Moment hierarchy for the transverse-field Ising antiferromagnet on the kagome lattice, h = 0.8

Spins 1/2 with Pauli matrices X, Y, Z sit on the infinite kagome lattice (3.6.3.6). Its 2D cell has three sites (A1 to A3), and A2(0,1) is A2 shifted by (0,1) cells. Each cell's six bonds are equivalent, with J = 1: A1–A2, A1–A2(0,1), A1–A3, A1–A3(−1,1), A2–A3, A2–A3(−1,0).
H = Σ J ZᵢZⱼ − h Σ Xᵢ counts each bond once, with h = 0.8. Bound the ground-state energy per site, e.

Bounds and proved ranges are rounded outwards (lower ends down, upper ends up). Gaps and percentages come from the printed numbers.

Let z be the mean of ⟨ZZ⟩ over the bonds and x that of ⟨X⟩ over the sites. Then e = 2z − 0.8 x. Squares give a first bound. Products are symmetrized, so that anticommuting strings cancel, and a string outside H is bounded by ±1.
Call A1 site 0 and A2, A3, A2(0,1), A3(−1,1) sites 1 to 4, with T₁ = Z₀Z₁+Z₀Z₂+Z₀Z₃+Z₀Z₄ and T₂ = X₀. For V = −1.95 − 0.55 T₁ + T₂,
  0 ≤ V² = 3.8025 + 2.145 T₁ − 3.9 T₂ + 0.3025 T₁² − 1.1 T₁T₂ + T₂².
On average T₁ = 4z, T₂ = x, T₁² ≤ 12 + 4z, T₁T₂ = 0 and T₂² = 1, so 9.79 z − 3.9 x ≥ −8.4325.
Multiplying by 0.2043 gives e ≥ −1.72276 + R, with the remainder R = −0.0001 z − 0.00323 x (rounded away from zero). Since z ≤ 1 and x ≤ 1, R ≥ −0.00333. So e ≥ −1.7261.

Any state bounds e from above. These repeat a unit along the given cell vectors, perhaps with commuting or disjoint gates on top, so that interval arithmetic can evaluate them on the infinite lattice.
optimized unit | repeated by | e ≤
three unentangled spins | (1,0) (0,1) | −1.04 + 10⁻⁶
three spins with 6 commuting gates exp(−iθSᶻSᶻ), one a bond, in local axes | (1,0) (0,1) | −1.1141
one 15-site cluster | (2,−3) (1,1) | −1.1094
one 12-site cluster joined by two 4-site gates | (2,0) (0,2) | −1.1541

The matrix ⟨P†Q⟩ over any list of operators is positive semidefinite in every state. A ground state averaged over symmetries keeps its energy, so entries can be equated under translations and 12 point operations, and many vanish or coincide by spin symmetries and time reversal. Optimizing over the remaining entries, or moments, is a semidefinite program, whose dual certificate is verified in interval arithmetic. The list is centred on A1, with 1 included, and reach is the sum of an operator's sites' distances from the centre, in bonds. For example, with A1, A2, A3, A2(0,1) as sites 0 to 3, the matrix's real part includes
P \ Q | Z₀ | Z₁ | Z₂ | Z₃ | iY₀
Z₀ | 1 | z | z | z | x
Z₁ | z | 1 | z | ⟨Z₁Z₃⟩ | 0
Z₂ | z | z | 1 | ⟨Z₂Z₃⟩ | 0
Z₃ | z | ⟨Z₁Z₃⟩ | ⟨Z₂Z₃⟩ | 1 | 0
iY₀ | x | 0 | 0 | 0 | 1

rung | operators added (how many) | moments | e ≥ | relative gap to −1.1541 | uncertified z, x | seconds
1 | X, Y, Z to reach 1 (15); H's own bond strings to reach 1 (4) | 13 | −1.2807 | 11% | −0.39, 0.62 | <0.1
2 | X, Y, Z to reach 3 (81); H's own bond strings to reach 5 (34) | 137 | −1.2417 | 7.6% | −0.33, 0.72 | 0.1
3 | other Pauli strings on bonds to reach 2 (48) | 306 | −1.1784 | 2.1% | −0.29, 0.75 | 0.2
4 | products of spins two steps apart to reach 2 (108) | 743 | −1.1737 | 1.7% | −0.29, 0.75 | 0.9
5 | three-spin products to reach 2 (162) | 1311 | −1.1713 | 1.5% | −0.28, 0.76 | 3
6 | X, Y, Z to reach 5 (201); H's own bond strings to reach 6 (44); other Pauli strings on bonds to reach 5 (272); three-spin products to reach 3 (378) | 6803 | −1.1691 | 1.3% | −0.28, 0.76 | 120
Three-spin products live on connected triples.

Starting from rung 5's −1.1713, each group of operators is either dropped or extended by one shell, and the extensions' gains were used to choose rung 6:
operators | e ≥ if dropped | next reach (how many) | moments | e ≥ if extended
X, Y, Z | −1.1742 | 4 (135) | 2037 | −1.1705
H's own bond strings | −1.1715 | 6 (44) | 1452 | −1.1713
other Pauli strings on bonds | −1.1722 | 3 (112) | 1692 | −1.1705
products of spins two steps apart | −1.1719 | 3 (180) | 1935 | −1.1711
three-spin products | −1.1737 | 3 (378) | 2157 | −1.1704
Dropping X, Y, Z costs most, 0.0029 or 17% of that rung's gap. Adding other Pauli strings on bonds gained 0.0633 at first, but only 0.0009 of that is lost by dropping them now.

Rung 6 raises the −1.7261 worked out above to −1.1691, with a separate certificate that isn't printed. So −1.1691 ≤ e ≤ −1.1541, which is 0.1141 to 0.1291 below the unentangled state's −1.04. Diagonalizing 12 sites with periods (2,−2) (1,1) gives an uncertified −1.1745, which the lower bound rules out for the infinite lattice. Minimizing and maximizing a mean under rung 5 and e ≤ −1.1541 bounds it too.
symmetry-averaged mean | rung 6, uncertified | best trial state | proved range
z | −0.281 | −0.268 | −0.314 to −0.239
x | 0.759 | 0.773 | 0.658 to 0.844
ZZ on A1–A2(1,0) (2 steps) | 0.114 | not run | −0.119 to 0.359
ZZ on A1–A1(0,1) (2 steps) | 0.091 | not run | −0.122 to 0.354
ZZ on A1–A1(1,0) (3 steps) | −0.076 | not run | −0.381 to 0.306
ZZ on A1–A2(−1,0) (3 steps) | −0.024 | not run | −0.212 to 0.174
ZZ on A1–A1(1,1) (4 steps) | 0.004 | not run | not run

At other values of h, rung 5 and a state with commuting gates, its repeating unit and angles chosen afresh for each row, give these bounds, beside the rung's uncertified means:
h | e ≥ | e ≤ | relative gap | z | x | ZZ on A1–A2(1,0)
0.2 | −0.7714 | −0.7455 | 3.5% | −0.33 | 0.56 | 0.15
0.4 | −0.8914 | −0.8472 | 5.2% | −0.32 | 0.64 | 0.14
0.6 | −1.0253 | −0.9679 | 5.9% | −0.30 | 0.70 | 0.13
1 | −1.3274 | −1.2829 | 3.5% | −0.26 | 0.80 | 0.10
1.2 | −1.4916 | −1.4569 | 2.4% | −0.24 | 0.84 | 0.08
1.6 | −1.8379 | −1.8162 | 1.2% | −0.21 | 0.89 | 0.06